He⁺ at 0.8 bohr from a dielectric, m = 1: finding a lower bound with a short, complete proof

An electron is kept in z > 0 by a hard wall, and is at distance b from a nucleus B of charge 2, fixed on the z axis at z = 0.8. Its distance from B's mirror image A is a. The medium behind the wall gives each charge an image of −0.5 times that charge. E is the lowest level with angular momentum 1 about the z axis. In atomic units, without the constant Coulomb energy between A and B,
  H = −∇²/2 + V, with V = 1/a − 2/b − 1/(8z).
A large variational calculation gives a computed E, which guides the searches but is not used in the proofs. The task is to prove a lower bound without a basis set, and to find an upper bound.

Use the prolate spheroidal coordinates λ = 5(a + b)/8 and μ = 5(a − b)/8, and let p = λ² − μ², so that λ ≥ 1, 0 ≤ μ ≤ 1 and V = −5/(32λμ) − 5λ/(4p) − 15μ/(4p). The lowest state is unique and has no nodes beyond those that its symmetry forces, so it is χ times a function of λ and μ, where χ = x + iy. As ∇²χ = 0, ∇²(χf) = χΔf, where Δf = ∇²f + 2∇χ·∇f/χ. Then
  |∇λ|² = 25(λ² − 1)/(16p), |∇μ|² = 25(1 − μ²)/(16p), ∇λ·∇μ = 0, Δλ = 25λ/(4p), Δμ = −25μ/(4p).

The local energy of φ = χ exp(−S) is
  W = Hφ/φ = V + ΔS/2 − |∇S|²/2.
For any state ψ of this form, integration by parts gives ⟨ψ|H − W|ψ⟩ = ∫|∇ψ − ψ∇φ/φ|²/2 ≥ 0, so E ≥ inf W (Barta's inequality). Here S must be finite inside the region. It may have cusps, but no kink across a surface, which would add a delta function to W. To be checked by hand, the proof must be short, so allow at most 30 terms in the numerator of W minus a constant, as one fraction in λ and μ. Limits are for ε → 0⁺. Proved bounds are rounded outwards, the window comes from the printed bounds, and its percentage is rounded up.

A beam search adds simple terms to S one at a time, within that limit, with constants sized from the variational calculation. At each step it keeps up to three forms of S, judged by their gap to the computed E and the length of the numerator, and in all it tries about 150. The steps below retrace the start of the winning form, and show in hindsight that all but the last fall short of the final bound. Each new term is compared with others that are picked afterwards, from those that do clearly worse, or from the best few of those that are too long for the search.

Start with S = αλ + βμ + γ ln(λμ), for which
  W = −25γ(λ² − 1)/(32λ²p) − 25γ(1 − μ²)/(32μ²p) − 5/(32λμ) + 5(5α − 2)λ/(8p) − 5(5β + 6)μ/(8p) − 25(γ/λ + α)²(λ² − 1)/(32p) − 25(1 − μ²)(γ/μ + β)²/(32p).
A search over simple configurations finds a few that bound inf W from above.
  At λ = 1/ε + 1, μ = ε (far away), W tends to W₁ = −25α²/32 − 25γ²/32 − 25γ/32 − 5/32.
  At λ = 1, μ = 0.5 (between A and B, 0.40 from B), W is W₂ = −25β²/32 − 25βγ/8 − 25γ²/8 + 25α/6 − 25β/12 − 25γ/8 − 215/48.
So inf W ≤ 3W₁/4 + W₂/4 = −75α²/128 − 25β²/128 − 25βγ/32 − 175γ²/128 + 25α/24 − 25β/48 − 175γ/128 − 475/384 = −5275/13824 − 25(9α − 8)²/3456 − 25(3β + 6γ + 4)²/1152 − 25(18γ + 5)²/13824. Whatever the coefficients, that is at most −0.38.

Some candidates for a term δf, with all the coefficients optimized (computed):
  f | terms in the numerator | best δ | inf W
  ln(30 + λ²) | 27 | 0.49 | −0.397
  λμ/(2 + λμ) | 31 | 4.7 | −0.283
  ln(2 + μ) | 21 | −3.0 | −0.372
  μ/(3 + λ) | 31 | −5.5 | −0.299
  ln(2 + λμ) | 21 | 1.7 | −0.300
  ln(λ) | 11 | 0.70 | −0.176
The winning form has f = ln(λ), for which Δf = 25(1/λ² + 3)/(16p), so that S = αλ + βμ + γ ln(λμ) + δ ln(λ).
The winning form has two more terms, λμ and λμ², which raise inf W to about −0.1483 (computed). But no short proof is found beyond this step, so stop here.
This step's optimum has α ≈ 0.394, β ≈ −0.564, γ ≈ −0.642 and δ ≈ 0.703. To leave room to round the coefficients, aim for E ≥ −0.18. No short proof of that is found, so settle for E ≥ −0.19. The best bound proved along the way is E ≥ −0.149, with S = 37λ/100 − 23μ/50 − 9 ln(λμ)/10 + 37 ln(λ)/50 + λμ/10 − λμ²/25, but its proof is not short enough to check by hand.

Round the coefficients to fractions one at a time, optimizing the rest again. Repeat with larger denominators, and keep the shortest proof found. With S = 2λ/5 − 3μ/5 − 3 ln(λμ)/5 + 4 ln(λ)/5,
  ∂S/∂λ = 1/(5λ) + 2/5
  ∂S/∂μ = −3/(5μ) − 3/5
  ΔS = 5(1/λ² + 3/μ² + 12 + 8λ + 12μ)/(16p)
Multiply W + 0.19 by D = 800λ²μ²(λ² − μ²), which is positive, one part at a time:
  D(V + 0.19) = −125λ³μ + 125λμ³ − 1000λ³μ² − 3000λ²μ³ + 152λ⁴μ² − 152λ²μ⁴
  DΔS/2 = 375λ² + 125μ² + 1500λ²μ² + 1000λ³μ² + 1500λ²μ³
  D|∇S|²/2 = 25μ²(1 + 2λ)²(λ² − 1) + 225λ²(1 + μ)³(1 − μ)
    = 225λ² − 25μ² + 450λ²μ − 100λμ² − 75λ²μ² + 100λ³μ² − 450λ²μ³ + 100λ⁴μ² − 225λ²μ⁴
  N = D(W + 0.19) = 150λ² + 150μ² − 450λ²μ + 100λμ² − 125λ³μ + 1575λ²μ² + 125λμ³ − 100λ³μ² − 1050λ²μ³ + 52λ⁴μ² + 73λ²μ⁴
Put λ = 1 + v, with 0 ≤ μ ≤ 1 and v ≥ 0. Then
  N = 150 − 575μ + 300v + 1777μ² − 1275μv + 150v² − 925μ³ + 3158μ²v − 825μv² + 73μ⁴ − 1975μ³v + 1587μ²v² − 125μv³ + 146μ⁴v − 1050μ³v² + 108μ²v³ + 73μ⁴v² + 52μ²v⁴
Rounding each coefficient down gives N ≥ Q, where
  Q = 150 − 575μ + 300v + 1770μ² − 1280μv + 150v² − 925μ³ + 3150μ²v − 825μv² + 73μ⁴ − 1980μ³v + 1580μ²v² − 125μv³ + 146μ⁴v − 1050μ³v² + 108μ²v³ + 73μ⁴v² + 52μ²v⁴
    Its terms come closest to cancelling near v = 4.8, μ = 0.26, so try simple squares, including some that are small there, and choose among them by linear programming:
    = (1 − 4μ)²(1 − μ)(60 + 110v + 63v²) + v(1 − μv)²(321 + 28v)/3 + 8v²(5 − 4μv)²/3 + (1 − μ)⁴(30 + 80v + 11v²) + 60 + 85μ + 3v + 150μ² + 30μv + 155μ³ + 30μ²v + 43μ⁴ + 100μ³v + 2μ²v² + μv³/3 + 66μ⁴v + 2μ³v² + μ²v³ + 62μ⁴v²
In the final forms, every term is a product of squares and of factors that are nonnegative in the allowed ranges, so W ≥ −0.19 everywhere, and E ≥ −0.19.

For an upper bound, try ψ = χP exp(−S), with S = αλ and P equal to (λμ) times a polynomial. With the parameters optimized (computed), a constant polynomial gives −0.1401.
For one more term in it, 10 candidates are tried. The best, and a few of those that do clearly worse, would give:
  μ⁴: −0.1403
  λμ²: −0.1401
  μ²: −0.1402
  λ³: −0.1419
Keep λ³.

Take S = 2λ/3 and P = λμ(553 + λ³). By the variational principle E ≤ ⟨WP² + |∇P|²/2⟩/⟨P²⟩, where ⟨X⟩ is the mean of X with weight |χ|² exp(−2S). Here
  W = V + ΔS/2 − |∇S|²/2 = −5(9p/(λμ) − 20 − 48λ + 216μ + 20λ²)/(288p)
  P² = 305809λ²μ² + 1106λ⁵μ² + λ⁸μ²
  |∇P|²/2 = 25(305809λ² − 305809μ² + 1106λ⁵ − 4424λ³μ² + 3318λ⁵μ² + λ⁸ − 16λ⁶μ² + 15λ⁸μ²)/(32p)
The volume element times |χ|² is proportional to (1 − μ²)(λ² − 1)(λ² − μ²), with μ from 0 to 1 and λ from 1 to ∞. Every integrand is then a polynomial times exp(−kλ), and the integrals Aₙ of λⁿ exp(−kλ) obey Aₙ = A₀ + nAₙ₋₁/k.
With the exact means, ⟨P²⟩ ≈ 2495500 and ⟨WP² + |∇P|²/2⟩ ≈ −353290, which proves E ≤ −0.1415.

Together, −0.19 ≤ E ≤ −0.1415, a window of 0.0485. The continuum for this symmetry starts at −0.0078125, so the state is bound, and the window is at most 37% of its binding energy.